Ground-state bootstrap of a triangle of double wells with a tail

On the whole of ℝ⁴, with ħ = 1, H = ½(p_x² + p_y² + p_z² + p_w²) + V and
  V = −(x² + y² + z² + w²) + 0.5(x⁴ + y⁴ + z⁴ + w⁴) + 0.25[(x − y)² + (x − z)² + (y − z)² + (z − w)²] + 0.5x².
Bound the ground energy E₀ on both sides.

Bounds, including derived ones, are rounded outwards (lower ones down, upper ones up). Widths and growth factors come from the printed numbers.

Expanded, V = 0.5x⁴ + 0.5y⁴ + 0.5z⁴ + 0.5w⁴ − 0.5xy − 0.5xz − 0.5y² − 0.5yz − 0.25z² − 0.5zw − 0.75w². The ground state is invariant under (x, y, z, w) → (−x, −y, −z, −w). The partial derivatives of V are
  V_x = 2x³ − 0.5y − 0.5z
  V_y = 2y³ − 0.5x − y − 0.5z
  V_z = 2z³ − 0.5x − 0.5y − 0.5z − 0.5w
  V_w = 2w³ − 0.5z − 1.5w
Stationarity, ⟨[H, O]⟩ = 0, gives
  O = xp_x: ⟨p_x²⟩ = 2⟨x⁴⟩ − 0.5⟨xy⟩ − 0.5⟨xz⟩
  O = yp_y: ⟨p_y²⟩ = 2⟨y⁴⟩ − 0.5⟨xy⟩ − ⟨y²⟩ − 0.5⟨yz⟩
  O = zp_z: ⟨p_z²⟩ = 2⟨z⁴⟩ − 0.5⟨xz⟩ − 0.5⟨yz⟩ − 0.5⟨z²⟩ − 0.5⟨zw⟩
  O = wp_w: ⟨p_w²⟩ = 2⟨w⁴⟩ − 0.5⟨zw⟩ − 1.5⟨w²⟩
  O = xp_y − yp_x: −2⟨x³y⟩ + 2⟨xy³⟩ − 0.5⟨x²⟩ − ⟨xy⟩ − 0.5⟨xz⟩ + 0.5⟨y²⟩ + 0.5⟨yz⟩ = 0
  O = xp_z − zp_x: −2⟨x³z⟩ + 2⟨xz³⟩ − 0.5⟨x²⟩ − 0.5⟨xy⟩ − 0.5⟨xz⟩ − 0.5⟨xw⟩ + 0.5⟨yz⟩ + 0.5⟨z²⟩ = 0
So E₀ = ⟨ε⟩, with ε = 1.5x⁴ + 1.5y⁴ + 1.5z⁴ + 1.5w⁴ − xy − xz − y² − yz − 0.5z² − zw − 1.5w².

Every state has ⟨O†O⟩ ≥ 0, and the ground state also has ⟨O†[H, O]⟩ ≥ 0, as O cannot lower its energy. For O = ∂_x + W, with a polynomial W, these are ⟨P⟩ ≥ 0 and ⟨N⟩ ≥ 0, where
  P = xV_x + W² − W_x, N = ½V_xx − 2WV_x + 0.5|∇W|², and likewise in the other variables.

From below:
  O = ∂_x + 1.1x − 0.3y − 0.3z − 0.1w: P₁ = 2x⁴ + 1.21x² − 1.16xy − 1.16xz − 0.22xw + 0.09y² + 0.18yz + 0.06yw + 0.09z² + 0.06zw + 0.01w² − 1.1
  O = ∂_y − 0.3x + 0.9y − 0.3z − 0.1w: P₂ = 2y⁴ + 0.09x² − 1.04xy + 0.18xz + 0.06xw − 0.19y² − 1.04yz − 0.18yw + 0.09z² + 0.06zw + 0.01w² − 0.9
  O = ∂_z − 0.3x − 0.3y + z − 0.3w: P₃ = 2z⁴ + 0.09x² + 0.18xy − 1.1xz + 0.18xw + 0.09y² − 1.1yz + 0.18yw + 0.5z² − 1.1zw + 0.09w² − 1
  O = ∂_w − 0.1x − 0.1y − 0.3z + 0.7w: P₄ = 2w⁴ + 0.01x² + 0.02xy + 0.06xz − 0.14xw + 0.01y² + 0.06yz − 0.14yw + 0.09z² − 0.92zw − 1.01w² − 0.7
  ε − 0.5P₁ − 0.5P₂ − 0.5P₃ − 0.5P₄ = 0.5x⁴ + 0.5y⁴ + 0.5z⁴ + 0.5w⁴ − 0.7x² + 0.01xz + 0.06xw − y² − 0.05yz + 0.04yw − 0.885z² − 0.05zw − 1.05w² + 1.85
This is 0 plus a sum of squares, whose exact Gram matrix has size 10.
Hence E₀ ≥ 0.

From above:
  O = ∂_x + 2.1x − 0.1y: N₅ = −8.4x⁴ + 0.4x³y + 3x² + 2.1xy + 2.1xz − 0.1y² − 0.1yz + 2.21
  O = ∂_y − 0.1x + 2.3y − 0.1z: N₆ = 0.4xy³ − 9.2y⁴ + 0.4y³z − 0.1x² + 2.1xy − 0.2xz + 7.6y² + 2.1yz − 0.1z² + 2.155
  O = ∂_z − 0.1y + 2.1z − 0.1w: N₇ = 0.4yz³ − 8.4z⁴ + 0.4z³w − 0.1xy + 2.1xz − 0.1xw − 0.1y² + 2yz − 0.2yw + 5.1z² + 2zw − 0.1w² + 1.965
  O = ∂_w − 0.1z + 2.3w: N₈ = 0.4zw³ − 9.2w⁴ − 0.1z² + 2zw + 9.9w² + 1.9
  −ε − 0.24N₅ − 0.18N₆ − 0.23N₇ − 0.17N₈ = 0.516x⁴ − 0.096x³y − 0.072xy³ + 0.156y⁴ − 0.072y³z − 0.092yz³ + 0.432z⁴ − 0.092z³w − 0.068zw³ + 0.064w⁴ − 0.702x² + 0.141xy + 0.049xz + 0.023xw − 0.321y² + 0.186yz + 0.046yw − 0.638z² + 0.2zw − 0.16w² − 1.69325
This is −2.6 plus a sum of squares, whose exact Gram matrix has size 11.
Hence E₀ ≤ 2.6.

Give weight 1 to x, y, z and w and weight 2 to each momentum. Both conditions, for all O up to a total weight, and stationarity, for products of two such O, form a semidefinite program in the moments. Its least and greatest ⟨H⟩ bound E₀, and its duals are checked exactly. The width between the bounds is relative to the zero-point energy, E₀ − min V ≈ 3.01.

constraints | free moments | lower | upper | width | seconds
⟨V⟩ with position moments only | 45 | −1.5977 | none | — | 0.02
weight 2, without ⟨O†[H, O]⟩ ≥ 0 | 39 | 0.15 | none | — | 0.03
weight 2 (19 operators) | 39 | 0.15 | 2.46 | 0.77 | 0.05
weight 3 (55 operators) | 143 | 1.387 | 1.67 | 0.094 | 2

Trial states give E₀ ≤ 1.51 (Hartree product) and E₀ ≤ 1.412 (20 oscillator states a variable).

With constraints left out at weight 3, each bound's distance from the opposite end of the best interval, [1.387, 1.412], grows by the factor in brackets:

restriction | lower | upper
⟨O†O⟩ only without momenta | −0.74 (×86) | 2.38 (×3.5)
⟨O†[H, O]⟩ ≥ 0 only to weight 2, stationarity kept | 0.15 (×50) | 2.46 (×3.8)
⟨O†O⟩ only to weight 2 | 0.15 (×50) | 2.46 (×3.8)
no O of weight 3 acts on z | 1.12 (×12) | 1.83 (×1.6)
no O of weight 3 acts on w | 1.02 (×16) | 1.78 (×1.4)

The same constraints bound other means. The further columns are uncertified.

mean of | certified at weight 3 | a loose optimum at weight 2, without ⟨O†[H, O]⟩ ≥ 0 | Hartree product state
x² | [0.362, 0.435] | 0.70 | 0.36
y² | [0.43, 0.59] | 0.97 | 0.45
z² | [0.40, 0.57] | 0.93 | 0.40
w² | [0.46, 0.67] | 1.04 | 0.52
xy | [0.05, 0.19] | 0.43 | 0 within 10⁻⁴
zw | [0.02, 0.28] | 0.53 | 0 within 10⁻⁴
yw | [−0.08, 0.22] | 0.40 | 0 within 10⁻⁴
x⁴ | [0.387, 0.477] | 0.49 | 0.35
p_x² | [0.708, 0.781] | 0.55 | 0.71

The covariance of x and y is in [0.05, 0.19], so they are correlated. O = 0.72x + 0.93y + z + 0.97w − 0.07x³ has zero mean, ⟨O[H, O]⟩ ≤ 1.616 and ⟨O²⟩ ≥ 1.7699, so E₁ − E₀ ≤ 0.914 (diagonalization gives 0.661). The harmonic approximation min V + ½Σω, with min V ≈ −1.598 and ω ≈ 1.81, 2.07, 2.21, 2.39, gives 2.642, which is provably too high.